Completing the square for H₇⁶⁺ as a centred trigonal antiprism

Nucleus 1 (charge 1) is at (0,0,0); nuclei 2–4 (charge 1) are at height z = 1.2, 0.9 from the z axis, at azimuths 0°, 120° and 240°; nuclei 5–7 (charge 1) are at height z = −1.2, 0.9 from the z axis, at azimuths 60°, 180° and 300°. They are held fixed. An electron in ℝ³, at distances r₁, …, r₇ from them, has H = −½Δ − 1/r₁ − … − 1/r₇ in atomic units. We bound its ground energy E from below by an inequality that holds point by point.

Bounds are rounded outwards (lower ones down, upper ones up). Gaps, and the percentages of them closed, come from the printed numbers.

For any real vector field F, ‖∇ψ + Fψ‖² ≥ 0 shows that E is at least the infimum of W = V + ½div F − ½|F|², V being H's potential. With unit vectors uᵢ pointing away from the nuclei, div uᵢ = 2/rᵢ. So F = u₁ + u₂ + u₃ + u₄ + u₅ + u₆ + u₇ cancels V exactly, but reaches |F| = 7 far away and proves only E ≥ −24.5.

The point group D₃d makes the sites within {2–7} equivalent. The distances are
site | to 1 | to 2 | to 3 | to 4 | to 5 | to 6 | to 7
1 | 0 | 1.5 | 1.5 | 1.5 | 1.5 | 1.5 | 1.5
2 | 1.5 | 0 | 1.56 | 1.56 | 2.56 | 3 | 2.56

Keep those cusps but let F = Σ fᵢuᵢ weaken with tᵢ = rᵢ/(rᵢ + 1.5). Then V + ½div F = Σ [(fᵢ − Zᵢ)/rᵢ + ½uᵢ·∇fᵢ], Zᵢ being the charges. Tuning the coefficients, and then searching among round ones nearby, gives
f₁ = 1 − 0.7t₁ + 0.9t₁² + 2.1t₁(t₂+t₃+t₄+t₅+t₆+t₇),
f₂ = 1 − 2.4t₂ − 2.8t₂² + 1.3t₂t₁ + 0.1t₂(t₃+t₄) − 0.3t₂(t₅+t₇) + 1.5t₂t₆,
and the others by symmetry. Far away every t is 1, so Σ fᵢ = 13.8 + 6×(−1.8) = 3 and W = −4.5. At some nearer points, in floating point, with W from the two rounded columns before it:
point | all tᵢ | all fᵢ | V + ½div F | ½F² | W
midway 1–2 | 0.33 0.33 0.47 0.47 0.57 0.60 0.57 | 2.97 0.25 −0.27 −0.27 −0.68 −0.99 −0.68 | −4.044 | 0.295 | −4.339
midway 2–3 | 0.46 0.34 0.34 0.47 0.62 0.64 0.64 | 3.83 0.28 0.28 −0.19 −0.80 −1.05 −1.05 | −3.787 | 0.594 | −4.381
midway 2–5 | 0.34 0.46 0.53 0.57 0.46 0.57 0.53 | 3.11 −0.19 −0.51 −0.78 −0.19 −0.78 −0.51 | −3.491 | 1.032 | −4.523
1.5 beyond 2, seen from the centroid | 0.67 0.50 0.64 0.64 0.72 0.75 0.72 | 6.50 −0.06 −0.64 −0.64 −1.02 −1.34 −1.02 | −1.712 | 2.135 | −3.847
At a nucleus W stays finite, but can depend on the direction of approach: −4.01 at 1 and −4.10 ± 0.27 at 2. The lowest value that a search finds is −4.543, at the distances 1.8, 0.28, 1.7, 1.7, 2.8, 3.3, 2.8 from the nuclei. Points prove nothing between them, so interval arithmetic covers space, up to symmetry, with about 100000 boxes, and proves W ≥ −4.55 in all of them and beyond. Hence E ≥ −4.55.

W is concave in the coefficients, so tuning them is a convex problem. The proved floors below come from unrounded coefficients, tuned with a penalty on their size and a margin far away to spare boxes; the last column is the optimum without those, on sample points and uncertified. If ten million boxes give no proof, the penalty is raised, and the table counts only the last try. Gaps are measured from the top of −4.3920 ≤ E ≤ −4.3906, which 18 Sturmian shells give in 6.0 s.
terms in fᵢ | coefficients | E ≥ | gap/(−E) | boxes | time | optimum
tᵢ | 2 | −5.94 | 35% | 1000 | 1.1 s | −5.92
up to tᵢ² | 4 | −5.33 | 21% | 80000 | 1.0 s | −5.30
up to tᵢ⁴ | 8 | −4.76 | 8.4% | 200000 | 1.5 s | −4.73
up to tᵢ², tᵢtⱼ | 9 | −4.477 | 2.0% | 500000 | 7.3 s | −4.467
up to tᵢ³, tᵢtⱼ | 11 | −4.461 | 1.6% | 1000000 | 12 s | −4.458
up to tᵢ⁴, tᵢtⱼ, tᵢ²tⱼ, tᵢtⱼ² | 23 | −4.411 | 0.46% | 5000000 | 52 s | −4.403

From the optimum −5.30, two more powers of tᵢ close 63% of the gap, and the products tᵢtⱼ instead close 92%. In the second row, 52% of the optimum's Lagrange multipliers sit within 0.075 of {2–7}, where W swings over −3.90 ± 1.40 with the direction. With the products that swing is ± 0.33. Leaving out one product and its symmetric partners lowers the optimum −4.467 to −4.534 for t₁t₂ (1.5 apart), but widens the fourth row's optimal gap by under a fifth for t₂t₃ (1.56 apart), t₂t₅ (2.56 apart) or t₂t₆ (3 apart).